16 strictly correlated electrons in a harmonic dot

In the continuous plane, 16 electrons have the angle-averaged density ρ of oscillator orbitals of unit length, with four internal states. By radial nodes and angular momentum, the occupations are 4 in (0, 0), 8 in (0, 1) and 4 in (0, 2). Pairs at distance d repel with w = 1/d − 1/√(d² + 4). V is the least mean repulsion of any plan, a joint distribution of the 16 positions with density ρ.

Bounds on V are rounded outwards (lower ones down, upper ones up), and percentages come from the printed numbers unless stated otherwise.

A first bound uses only ∫r²ρ = 4·1 + 8·2 + 4·3 = 32. As Σ_{i<j} d² = 16Σ|r_i|² − |Σr_i|², the mean d² of the 120 pairs is at most (2/15)·32 ≈ 4.27, and since w is falling and convex in d², V is at least 120 times w at that d²: V ≥ 16.3.

Upper bounds. The mean number N(r) within r is 1, 2, … at r = 0.477, 0.657, 0.790, 0.903, 1.00, 1.10, 1.19, 1.28, 1.37, 1.46, 1.56, 1.67, 1.80, 1.95, 2.19. Cut ρ into 1600 thin annuli of equal weight, deal them into 100 equally likely configurations, optimize each one's angles and rotate it at random. Placing electrons at N(r) = t, 1 + t, 2 + t, … for 0 < t < 1 gives V ≤ 33.030, the zigzag t, 2 − t, 2 + t, 4 − t, 4 + t, … gives 32.955, and annealing the deal gives 32.880 (11 s).

Lower bounds. Suppose w ≥ g = u(r) + u(r′) + Σ_{l≤L} K_l(r, r′) cos lθ at all radii and mutual angles θ, where each kernel K_l is positive semidefinite. Summed over all pairs and self-pairs, its term is a sum of squared multipole moments, which average at least those of ρ (zero for l > 0). So V ≥ 15∫ρu + ½∬ρρK₀ − ½Σ∫ρK_l(r, r). A semidefinite program finds g in 20 radial splines, and interval arithmetic checks it everywhere, lowering it slightly where needed. Gaps to the best plan are relative to its repulsion:
L | unknowns | V ≥ | gap | time | g at r = r′ = 1.3
0 | 210 | 13.534 | 59% | 5 s | 0.080
1 | 420 | 23.073 | 30% | 8 s | 0.175 + 0.158 cos θ
2 | 630 | 28.201 | 14% | 9 s | 0.255 + 0.283 cos θ + 0.108 cos 2θ
3 | 840 | 30.774 | 6.4% | 9 s | 0.315 + 0.375 cos θ + 0.182 cos 2θ + 0.066 cos 3θ
4 | 1050 | 31.998 | 2.7% | 11 s | 0.361 + 0.450 cos θ + 0.243 cos 2θ + 0.115 cos 3θ + 0.041 cos 4θ
6 | 1470 | 32.763 | 0.36% | 18 s | 0.414 + 0.537 cos θ + 0.316 cos 2θ + 0.174 cos 3θ + 0.088 cos 4θ + 0.039 cos 5θ + 0.012 cos 6θ
8 | 1890 | 32.826 | 0.16% | 30 s | 0.429 + 0.563 cos θ + 0.338 cos 2θ + 0.194 cos 3θ + 0.104 cos 4θ + 0.051 cos 5θ + 0.022 cos 6θ + 0.007 cos 7θ + 0.001 cos 8θ
12 | 2730 | 32.828 | 0.16% | 57 s | 0.429 + 0.563 cos θ + 0.338 cos 2θ + 0.193 cos 3θ + 0.104 cos 4θ + 0.051 cos 5θ + 0.021 cos 6θ + 0.006 cos 7θ + 0.001 cos 8θ
Terms of g under 0.0005 in size are left out.

So 32.828 ≤ V ≤ 32.880. What follows is uncertified. In the best plan, multipole fluctuations account for 5% of the unrounded gap (l = 0), 5% (l = 1), 8% (l = 2), 5% (l = 3), 3% (l = 4) and 5% (l = 5). The rest is any other l, w − g on the plan's pairs, and discretization.

The bound's derivative approximates the Kantorovich potential v = δV/δρ; a trap −v would balance the repulsion. The last three columns are averages over the best plan, for an electron at r and for the count within r:
r | N(r) | ρ | v − v(2.6) | outward force | distance to nearest neighbour | count's variance
0.22 | 0.20 | 1.3 | 5.54 | 0.37 | 0.84 | 0.2
0.38 | 0.62 | 1.4 | 5.47 | 0.55 | 0.82 | 0.2
0.69 | 2.23 | 1.6 | 5.16 | 1.5 | 0.84 | 0.6
0.89 | 3.88 | 1.7 | 4.77 | 2.3 | 0.83 | 0.3
1.1 | 6.03 | 1.6 | 4.20 | 3.2 | 0.82 | 0.4
1.2 | 7.13 | 1.5 | 3.87 | 3.5 | 0.82 | 0.8
1.4 | 9.35 | 1.2 | 3.14 | 3.8 | 0.85 | 1.2
1.5 | 10.40 | 1.1 | 2.77 | 3.7 | 0.87 | 1.3
1.7 | 12.26 | 0.78 | 2.06 | 3.4 | 0.96 | 0.4
1.9 | 13.69 | 0.51 | 1.44 | 2.9 | 0.99 | 0.4
2.3 | 15.32 | 0.16 | 0.490 | 1.9 | 1.2 | 0.2
2.6 | 15.78 | 0.055 | 0 | 1.4 | 1.5 | 0.2

How closely the rounded series for g follow w at r = r′ = 1.3:
θ | w | L = 1 | L = 2 | L = 4 | L = 12
15° | 2.454 | 0.328 | 0.622 | 1.108 | 1.465
30° | 1.012 | 0.312 | 0.554 | 0.852 | 0.963
45° | 0.557 | 0.287 | 0.455 | 0.557 | 0.556
60° | 0.350 | 0.254 | 0.343 | 0.329 | 0.346
75° | 0.240 | 0.216 | 0.235 | 0.206 | 0.240
90° | 0.176 | 0.175 | 0.147 | 0.159 | 0.175
105° | 0.137 | 0.134 | 0.088 | 0.136 | 0.135
120° | 0.112 | 0.096 | 0.060 | 0.109 | 0.112
150° | 0.087 | 0.038 | 0.064 | 0.072 | 0.086
180° | 0.080 | 0.017 | 0.080 | 0.080 | 0.080

Each program's dual is a relaxed pair distribution. In any plan 16 + 2⟨Σ_{i<j} cos lθ⟩ is a mean square, but these distributions need to keep it nonnegative only for l ≤ L:
l | L = 1 | L = 2 | L = 4 | L = 12 | plan
1 | 0.5 | 0.1 | 0.5 | 0.2 | 0.3
2 | −218 | 1.6 | 0.7 | 1.6 | 1.9
3 | 60 | −208 | 0.5 | 0.7 | 0.5
4 | 235 | 72 | 8 | 1.0 | 1.7
5 | −53 | 39 | −159 | 11 | 9
6 | −182 | 207 | 92 | 10 | 15